Extended Bose–Hubbard model on the face-centred cubic lattice at fixed chemical potential: moment bootstrap

Each site of the infinite face-centred cubic lattice holds any number of bosons, n = b†b. A site has 12 neighbours.
H = −Σ_⟨ij⟩ (b_i†b_j + h.c.) + (3/2) Σ_⟨ij⟩ n_i n_j + 15 Σ n_i(n_i − 1) − 22 Σ n_i.
Bound e, the lowest energy per site over all particle numbers.

Bounds and proved ranges are rounded outwards (lower ends down, upper ends up). Gaps come from the rounded bounds.

For a first lower bound, dropping (b_i − b_j)†(b_i − b_j) ≥ 0 and n_i n_j ≥ 0 from every bond leaves 15n(n − 1) − 34n on each site. For n = 0, 1, 2, … this convex function starts 0, −34, −38, −12, 44, so e ≥ −38.

Trial states give the upper bounds −16.56 from a mean-field product with ⟨n⟩ = 0.91 and |⟨b⟩| = 0.81; −16.63 from a product of clusters of 4 sites.

The bootstrap works with the moments of a large periodic lattice's ground state, which stays a ground state when averaged over the space group, complex conjugation and the global phase. Let 1 be a neighbour of site 0, and average over the choices. Then
e = −22⟨n⟩ + 15⟨b†²b²⟩ − 12⟨b₀†b₁⟩ + 9⟨n₀n₁⟩.
Minimizing this under constraints that the ground state obeys gives a lower bound. For any operators O, the matrix ⟨O†O′⟩ is positive (positivity), and ⟨[H, O]⟩ = 0 (stationarity). As no O can lower the energy, the matrix G(O, O′) = ½⟨O†[H, O′] + O′†[H, O]⟩ is positive too (stability). For example,
G(b, b) = 22⟨n⟩ − 30⟨b†²b²⟩ + 12⟨b₀†b₁⟩ − 18⟨n₀n₁⟩
G(b†, b†) = −22 + 56⟨n⟩ + 30⟨b†²b²⟩ − 12⟨b₀†b₁⟩ + 18⟨n₀n₁⟩
G(n, n) = 12⟨b₀†b₁⟩
G(b², b²) = 14⟨b†²b²⟩ − 60⟨b†³b³⟩ + 24⟨b₀†²b₀b₁⟩ − 36⟨b₀†²b₁†b₀²b₁⟩
G(b†b², b†b²) = −8⟨b†²b²⟩ − 68⟨b†³b³⟩ − 30⟨b†⁴b⁴⟩ + 24⟨b₀†²b₀b₁⟩ − 18⟨b₀†²b₁†b₀²b₁⟩ + 12⟨b₀†³b₀²b₁⟩ − 18⟨b₀†³b₁†b₀³b₁⟩
G(b†², b†²) = −28 + 376⟨n⟩ + 346⟨b†²b²⟩ + 60⟨b†³b³⟩ − 48⟨b₀†b₁⟩ + 144⟨n₀n₁⟩ − 24⟨b₀†²b₀b₁⟩ + 36⟨b₀†²b₁†b₀²b₁⟩
G(b, b†b²) = −8⟨b†²b²⟩ − 30⟨b†³b³⟩ + 12⟨b₀†²b₀b₁⟩ − 18⟨b₀†²b₁†b₀²b₁⟩

The first rung is positivity for the operators 1, b₀², b₀³, and b, b† and n on site 0 and its 12 neighbours. Later rungs add stationarity and stability, which grow with the moments in use, and these groups of operators with their adjoints (not counting any that the first rung has):
hops (24 operators): b_i†b_j, n_j on bonds at site 0
cubics (122 operators): b_i, n_i b_i, n_i b_j, b_i†b_j² on the hops' bonds
pairs (49 operators): b_i², b_i b_j there
quartics (73 operators): b_i†²b_i², b_i†²b_i b_j, n_i n_j there
integers: ⟨O†(n₀ − m)(n₀ − m − 1)O′⟩ is positive, for m = 0…3 and O of degree 2 or less
Each dual certificate is checked in interval arithmetic. Its residual is controlled by a priori bounds ⟨b†ᵏbᵏ⟩ ≤ 2.2, 2.5, 1.9, 1.5, … for k = 1, 2, …, which follow from G(bᵏ, bᵏ) ≥ 0.

Each row keeps the earlier constraints. Where there was a choice, the first column shows the gap that each candidate would leave, and the best was taken. Gaps to −16.63 are relative to the size of the best trial state's hopping energy, which is 8.00.
gap if added | added | moments | largest matrix | e ≥ | gap | seconds (other candidates excluded)
– | first rung | 11 | 14 | −25.02 | 105% | 0.03
– | stationarity and stability | 38 | 14 | −25.02 | 105% | 0.05
hops 24%, cubics 23%, pairs 105%, quartics 105%, integers 102% | cubics | 100 | 74 | −18.46 | 23% | 0.2
hops 13%, pairs 21%, quartics 15%, integers 23% | hops | 214 | 74 | −17.66 | 13% | 0.5
pairs 12%, quartics 9.9%, integers 11% | quartics | 1442 | 111 | −17.42 | 9.9% | 54
pairs 9.5%, integers 9.4% | integers | 1442 | 111 | −17.38 | 9.4% | 60
– | pairs | 1444 | 111 | −17.37 | 9.3% | 51
The last rung has 31 stationarity equations. Its gap is 16% without stability, 13% without hops, 11% without quartics, 10% without cubics, 9.5% without integers, 9.4% without pairs and still 9.3% without stationarity.

Some optimal moments of the first and last rungs follow. They are uncertified, and quantities at an optimum use their unrounded values. Extremizing a moment on the last rung, with the energy held below the best trial state's, proves a range for it. A dash marks a first-rung moment that isn't in e, or a range that wasn't calculated.
moment | first rung | last rung | proved range
⟨n⟩ | 1.02 | 0.93 | 0.83 to 1.01
⟨b†²b²⟩ | 0.02 | 0.26 | 0.14 to 0.35
⟨b₀†b₁⟩ | 1.02 | 0.70 | 0.51 to 0.76
⟨n₀n₁⟩ | 1.042 | 0.825 | –
⟨b†³b³⟩ | – | 0.030 | –
At the last optimum, G(b, b†b²)² ≤ G(b, b) G(b†b², b†b²) reads 1.98² ≤ 6.02 × 1.99. The bounds leave open whether the density is exactly 1. In all, −17.37 ≤ e ≤ −16.63. Fitted to the last rung's moments, the operator A ≈ b₀ + 1.12n₀b₀ − 0.046 Σ_j b_j + 0.016n₀ Σ_j b_j − 0.19 Σ_j n_j b_j has ⟨A†A⟩ = 0.0013 before rounding, against 0.93 for its first term alone, so its square is a nearly tight constraint.

With stationarity, stability, cubics, hops and quartics added, at other chemical potentials:
coefficient of Σ n | e ≥ | trial state's e | ⟨n⟩
−7 | −6.06 | −5.51 | 0.47 to 0.66
−29/2 | −11.12 | −10.41 | 0.65 to 0.85
−59/2 | −24.87 | −24.06 | 0.96 to 1.17
−37 | −33.51 | −32.64 | 1.12 to 1.32